Onsager's lower bound for Ni²³⁺

Ni²³⁺ (boron-like nickel) has 5 electrons and a fixed nucleus, with H = Σᵢ(−½∇ᵢ² − 28/rᵢ) + W (continuum, nonrelativistic, atomic units), where W sums 1/rᵢⱼ over 10 pairs. Bound its lowest energy E by replacing W with a one-electron potential.

Bounds are rounded outwards (lower ones down, upper ones up). Gaps and percentages come from the printed numbers.

The Hartree–Fock determinant 1s² 2s² 2p ²P° gives E ≤ −1014.3. Its repulsion, 61.9, is a spherical Hartree energy of 87.7 less X = 25.8 for exchange and self-interaction. Dropping W leaves hydrogenic shells with 2 and 3 electrons, so E ≥ −28²(2/2 + 3/8) = −1078.0.

Smear each electron into a unit cloud ∝ exp(−|x − xᵢ|²/s²). By Newton's theorem two clouds repel by at most 1/rᵢⱼ, and the 5 clouds minus any screening charge σ have positive Coulomb energy, a square that we drop. If σ is a sum of Gaussians with charges q and radii a,

W ≥ Σᵢu(rᵢ) − D,  u(r) = Σq erf(r/√(a² + s²))/r − 1/(√(2π)s),  D = ΣΣqq′/√(π(a² + a′²)).

The electrons are now independent, so E is at least the sum of the 5 lowest levels of −½∇² − 28/r + u, less D. One Gaussian, with q = 4.79, a = 0.15 and s = 0.09, makes u = 4.79 erf(r/√0.0306)/r − 1/(0.09√(2π)) and D = 4.79²/(0.15√(2π)) ≤ 61.03. Sturm counts bound the levels from below, per electron: 1s² −366.73, 2s² −81.91, 2p −79.79, so E ≥ −977.07 − 61.03 ≥ −1038.1.

Mean radii run from 0.054 to 0.23, so let each electron take, at each r, the allowed s that makes u largest. Each row refits the parameters (the first four rows start from the later ones), and its gap is measured from −1014.3.

Gaussians in σ | total charge | allowed widths | E ≥ | gap | gap/X | seconds
1 | 4.79 | 0.09 | −1038.1 | 23.8 | 0.922 | 0.6
3 | 5 | 0.086 | −1037.8 | 23.5 | 0.911 | 0.4
3 | 4.98 | 0.055, 0.13 | −1034.3 | 20.0 | 0.775 | 0.5
3 | 5 | 0.051, 0.09, 0.15 | −1033.6 | 19.3 | 0.748 | 0.6
1 | 4.45 | all | −1034.7 | 20.4 | 0.791 | 0.4
2 | 4.92 | all | −1032.8 | 18.5 | 0.717 | 0.5
3 | 4.97 | all | −1032.8 | 18.5 | 0.717 | 1

Of the first row's gap, more Gaussians alone remove 1.3%, free widths alone 14%, and both 22%.

With the single width 0.086, (q, a) = (1.21, 0.088), (1.41, 0.14), (2.38, 0.22) gives D ≤ 62.46 and, per electron, the lower bounds 1s² −365.96, 2s² −81.83, 2p −79.68, so E ≥ −975.26 − 62.46 ≥ −1037.8.

The last row's (q, a) = (1.4, 0.054), (1.34, 0.12), (2.23, 0.25) gives D ≤ 70.41 (the unrounded sum of self-energies near 14.5, 5.97, 7.94 and cross terms near 16.1, 13.8, 12.2). At a few radii, with one term for each Gaussian and the smeared electron's self-energy last, adding the terms as rounded:

r | best s | u(r) | screened charge 28 − ru
0.05 | 0.050 | 18.6 + 11.1 + 9.7 − 8.0 = 31.4 | 26.4
0.1 | 0.072 | 12.4 + 9.2 + 9.2 − 5.5 = 25.3 | 25.5
0.2 | 0.12 | 6.8 + 6.1 + 7.7 − 3.3 = 17.3 | 24.5
0.5 | 0.29 | 2.75 + 2.61 + 4.17 − 1.38 = 8.15 | 23.9

Its lowest levels, beside those of the bare nucleus:

subshell | electrons | −28²/2n² | level ≥ | running sum
1s | 2 | −392 | −361.16 | −722.32
2s | 2 | −98.0 | −80.69 | −883.70
2p | 1 | −98.0 | −78.63 | −962.33

So E ≥ −962.33 − 70.41 ≥ −1032.8, and the gap of 18.5 is 1.8% of the upper bound's size and 30% of the repulsion. Deleting each Gaussian in turn, without refitting, costs 11, 5.8 and 7.9.

Evaluating each step in the determinant splits the gap (uncertified):

source | first row | last row
smearing | 15.09 | 10.01
square: clouds about their spherical mean | 8.08 | 8.23
square: that mean minus σ | 0.34 | 0.01
the rest: orbital relaxation, mesh and rounding | 0.29 | 0.25

The hole energy, u minus the potential of σ, stands in for exchange. Per electron:

orbital | ⟨r⟩ | s there | exchange | hole energy | ratio
1s | 0.054 | 0.051 | −8.99 | −12.7 | 1.4
2s | 0.23 | 0.14 | −2.44 | −4.80 | 2.0
2p | 0.19 | 0.12 | −2.92 | −5.53 | 1.9

Summed over the determinant's electrons, hole energies overshoot exchange by 7.4 and 7.3 in shells n = 1 and 2. The gap is 24% of the 2p orbital's binding energy, 77.6.